Closed-walk bounds for the Γ-matrix Kitaev model on the bilayer maple-leaf lattice, K = (1, 1, 1, 1)

Eight-level systems, each with seven anticommuting Hermitian matrices Γ that square to 1, sit on the infinite bilayer maple-leaf lattice. Its 2D cell has twelve sites (A1 to A12), and A10(0,−1) is A10 shifted by (0,−1) cells. Each cell's 36 bonds form four symmetry classes:
class 1, K₁ = 1: A1–A2, A1–A4, A2–A4, A3–A5, A3–A10, A5–A10, A6–A9, A6–A12, A7–A8, A7–A11, A8–A11, A9–A12 (in a layer, making triangles)
class 2, K₂ = 1: A1–A10(0,−1), A2–A5(1,0), A3–A4, A6–A11, A7–A9(−1,0), A8–A12(0,1) (in a layer, making dimers)
class 3, K₃ = 1: A1–A3(0,−1), A1–A5(1,0), A2–A3, A2–A10(1,0), A4–A5, A4–A10(0,−1), A6–A7, A6–A8(0,−1), A7–A12(−1,0), A8–A9(−1,0), A9–A11, A11–A12(0,1) (in a layer, making hexagons)
class 4, K₄ = 1: A1–A12, A2–A9, A3–A11, A4–A6, A5–A7, A8–A10 (rungs, making dimers)
A site uses a different Γ for each of its bonds in H = Σ K ΓᵢΓⱼ. Bound the ground-state energy per site, e, without assuming a flux sector.

Bounds are rounded outwards (lower ones down, upper ones up). Gaps come from the printed bounds.

Kitaev's mapping turns H into free Majorana fermions with conserved bond signs uᵢⱼ = −uⱼᵢ = ±1. For the best signs, e = −⟨|ε|⟩/2, averaged over the eigenvalues ε of Mᵢⱼ = iKuᵢⱼ. Row sums show |ε| ≤ 6. The moments μₙ = ⟨εⁿ⟩ count closed walks, and odd loops cancel against their reverses. Let w₁, w₂, w₃, w₄, w₅ be the mean product of iu around these loops, from −1 (π flux) to 1:
w₁: A1–A2–A3–A4, twelve squares a cell
w₂: A2–A3–A5–A4, six squares a cell
w₃: A1–A2–A9–A12, six squares a cell
w₄: A2–A3–A11–A9, six squares a cell
w₅: A3–A4–A6–A11, three squares a cell
With ΣK² = 6 at A1,
  μ₂ = 6
  μ₄ = 66 + 8w₁ + 4w₂ + 4w₃ + 4w₄ + 2w₅
  μ₆ = 868 + 228w₁ + 114w₂ + 120w₃ + 120w₄ + 60w₅ + 204v
where −1 ≤ v ≤ 1 averages the 204 further loops a cell that 6 steps can trace.

Cauchy–Schwarz gives e ≥ −√μ₂/2 ≥ −1.2248. An even polynomial that touches t = |ε| from above at 2 and 4 uses more:
  2816 + 1200t² − 48t⁴ + t⁶ − 3456t = (t − 2)²(t − 4)²(44 + 12t + t²) ≥ 0.
Averaging gives 3456⟨|ε|⟩ ≤ 7716 − 156w₁ − 78w₂ − 72w₃ − 72w₄ − 36w₅ + 204v, which is at most 8334, at w₁ = −1, w₂ = −1, w₃ = −1, w₄ = −1, w₅ = −1 and v = 1. So e ≥ −463/384 > −1.2058.

For a trial sector, take u = 1 along each bond as listed, but −1 on A3–A5, A6–A11, A8–A12(0,1), A1–A3(0,−1), A1–A5(1,0), A6–A7, A7–A12(−1,0), A8–A9(−1,0) and A3–A11, repeated in every cell. Then w₁ = −1, w₂ = −1, w₃ = −1, w₄ = −1 and w₅ = −1, and this sector has μ₄ = 44 and μ₆ = 358. Hölder's inequality gives e ≤ −√(μ₂³/μ₄)/2 ≤ −1.1078, and polynomials under |ε| of degree 8 and 60 give −1.1745 and −1.1853. An uncertified band sum is −1.1853.

Any even polynomial above |ε| on [0, 6] bounds e from below once every loop is given its worst flux. A linear program picks one of each degree, and Sturm's theorem checks it. The last two columns describe the uncertified optimum, and like the gap they use the loop relations.
degree | loop types | e ≥ | with loop relations | relative gap to −1.1853 | touches at t | w₁, w₂, w₃, w₄
2 | 0 | −1.2248 | −1.2248 | 3.3% | 2.4 | –
4 | 5 | −1.2132 | −1.2132 | 2.4% | 2.4, 6.0 | −1, −1, −1, −1
6 | 30 | −1.2035 | −1.1874 | 0.18% | 1.8, 3.0 | −0.97, −0.97, −0.97, −0.97
8 | 224 | −1.2035 | −1.1868 | 0.13% | 1.7, 2.9, 6.0 | −1, −1, −1, −1
The 2970 loop relations at degree 8 are among the linear inequalities that follow when two loops' signs fix that of a third.

The best lower bound is the table's entry for degree 8 with loop relations, from a separate polynomial that isn't printed. So −1.1868 ≤ e ≤ −1.1853. At degree 8 with the loop relations, w₁ ≥ −0.92 would force e ≥ −1.1849, so over 96% of those squares have π flux; and w₂ ≥ −0.9 would force e ≥ −1.1850, so over 95% of those squares have π flux; and w₃ ≥ −0.92 would force e ≥ −1.1852, so over 96% of those squares have π flux. Only w₁, w₂ and w₃ were tested in this way.